Making a bootstrap see the offset charge of a loop of three Josephson junctions

Superconducting islands 1 and 2 and the ground, 0, are joined by the junctions 1–0, 1–2 (two pairs at a time) and 2–0 (area 0.75). A junction of the default area, 1, has capacitance C and Josephson energy 0.5, in units of e²/2C. H = 4(n − g)ᵀc⁻¹(n − g) + V, where c is the capacitance matrix in units of C, nⱼ = −i ∂/∂φⱼ counts Cooper pairs, with no cut-off, the offset charges are g = (0.5, 0.5), and
  V = −0.5 cos φ₁ − 0.375 cos φ₂ − 0.5 cos(2φ₁ − 2φ₂).
Bound the ground energy E₀.

Bounds, including those on the charging energy, ε and the shift, are rounded outwards (lower ones down, upper ones up). Gaps and percentages come from the printed numbers.

Here c = [2, −1; −1, 1.75], so the charging energy at g = 0 is 2.8n₁² + 3.2n₁n₂ + 3.2n₂². With the offsets it is 2.8n₁² + 3.2n₁n₂ + 3.2n₂² − 4.4n₁ − 4.8n₂ + 2.3. With uⱼ = exp(iφⱼ), n − g has the same commutators as n, so squares alone can't prove more than the ground energy at g = 0. But charges are integers, which makes each of these products P nonnegative:
  n₁(n₁ − 1), n₂(n₂ − 1), (n₁ + n₂ − 1)(n₁ + n₂ − 2), (n₁ − n₂)(n₁ − n₂ − 1)

Subtracting
  0.9n₁(n₁ − 1) + 1.4n₂(n₂ − 1)
leaves the charging energy 1.9n₁² + 3.2n₁n₂ + 1.8n₂² − 3.5n₁ − 3.4n₂ + 2.3, which is at least 0.575 for all real n. Its offset can only raise the energy, so E₀ ≥ 0.575 + min ε, where ε is the local energy of any exp F under 1.9n₁² + 3.2n₁n₂ + 1.8n₂² + V. Take
  F = 0.19 cos φ₁ + 0.17 cos φ₂ + 0.22 cos(2φ₁ − 2φ₂)
  ∂₁F = −0.19 sin φ₁ − 0.44 sin(2φ₁ − 2φ₂)
  ∂₂F = −0.17 sin φ₂ + 0.44 sin(2φ₁ − 2φ₂)
  ε = −0.108705 − 0.139 cos φ₁ − 0.069 cos φ₂ + 0.034295 cos 2φ₁ + 0.05168 cos(φ₁ + φ₂) − 0.05168 cos(φ₁ − φ₂) + 0.02601 cos 2φ₂ − 0.01496 cos(2φ₁ − φ₂) − 0.02508 cos(φ₁ − 2φ₂) − 0.06 cos(2φ₁ − 2φ₂) + 0.02508 cos(3φ₁ − 2φ₂) + 0.01496 cos(2φ₁ − 3φ₂) + 0.0484 cos(4φ₁ − 4φ₂)
A sum of squares proves ε ≥ −0.38, so E₀ ≥ 0.195. On the charge states (−1, 1), (0, 0), (0, 1), (1, 0), (1, 1),
  H = [4.7, 0, −0.25, 0, 0; 0, 2.3, −0.1875, −0.25, 0; −0.25, −0.1875, 0.7, 0, −0.25; 0, −0.25, 0, 0.7, −0.1875; 0, 0, −0.25, −0.1875, 2.3],
and the vector (0.06, 0.24, 1, 0.87, 0.24) gives E₀ ≤ 0.581.

Level L imposes ⟨O†O⟩ ≥ 0 on products of up to L of V's exponentials, or up to L − 1 and one charge, and ⟨O†PO⟩ ≥ 0 on products of up to L − 1. The duals are checked exactly. The gap is the distance to the best upper bound, relative to the shift E₀(g) − E₀(0) ≈ 0.626.

L | free moments | lower bound without P | with P | gap | seconds
1 | 23 | −0.20 | 0.19 | 0.57 | 0.03
2 | 138 | −0.0780 | 0.4977 | 0.082 | 0.7

A trial state with all |nⱼ| ≤ 15 gives E₀ ≤ 0.549. At g = 0, the last bound without P and a similar trial state put E₀(0) in [−0.0780, −0.0774], so the shift lies in [0.5751, 0.6270]. At level 2 the heaviest term with P is about 1.2 O†PO, with P = n₂(n₂ − 1) and O ≈ 1 + 0.1u₁ + 0.1u₁⁻¹, rounded to tenths and without any smaller terms.

kept at level 2 (selected cases) | lower bound | part of the full gain
no P | −0.0780 | 0%
only ⟨P⟩ ≥ 0 | 0.3880 | 80.9%
only single islands' P | 0.4977 | 100%
only P = n₁(n₁ − 1) | 0.3000 | 65.7%
only P = n₂(n₂ − 1) | 0.3934 | 81.9%
only P = (n₁ + n₂ − 1)(n₁ + n₂ − 2) | −0.0780 | 0%
everything | 0.4977 | 100%

The last optimum without P has ⟨n⟩ = g, and its least ⟨P⟩ is ⟨n₂(n₂ − 1)⟩ = −0.24, which no integer charge allows.

As the first offset varies, with the products P shifted to follow it:

g₁ | E₀, from level 2 and a trial state
0 | [0.5240, 0.5330]
0.1 | [0.5012, 0.5068]
0.2 | [0.4661, 0.4709]
0.3 | [0.4594, 0.4658]
0.4 | [0.484, 0.502]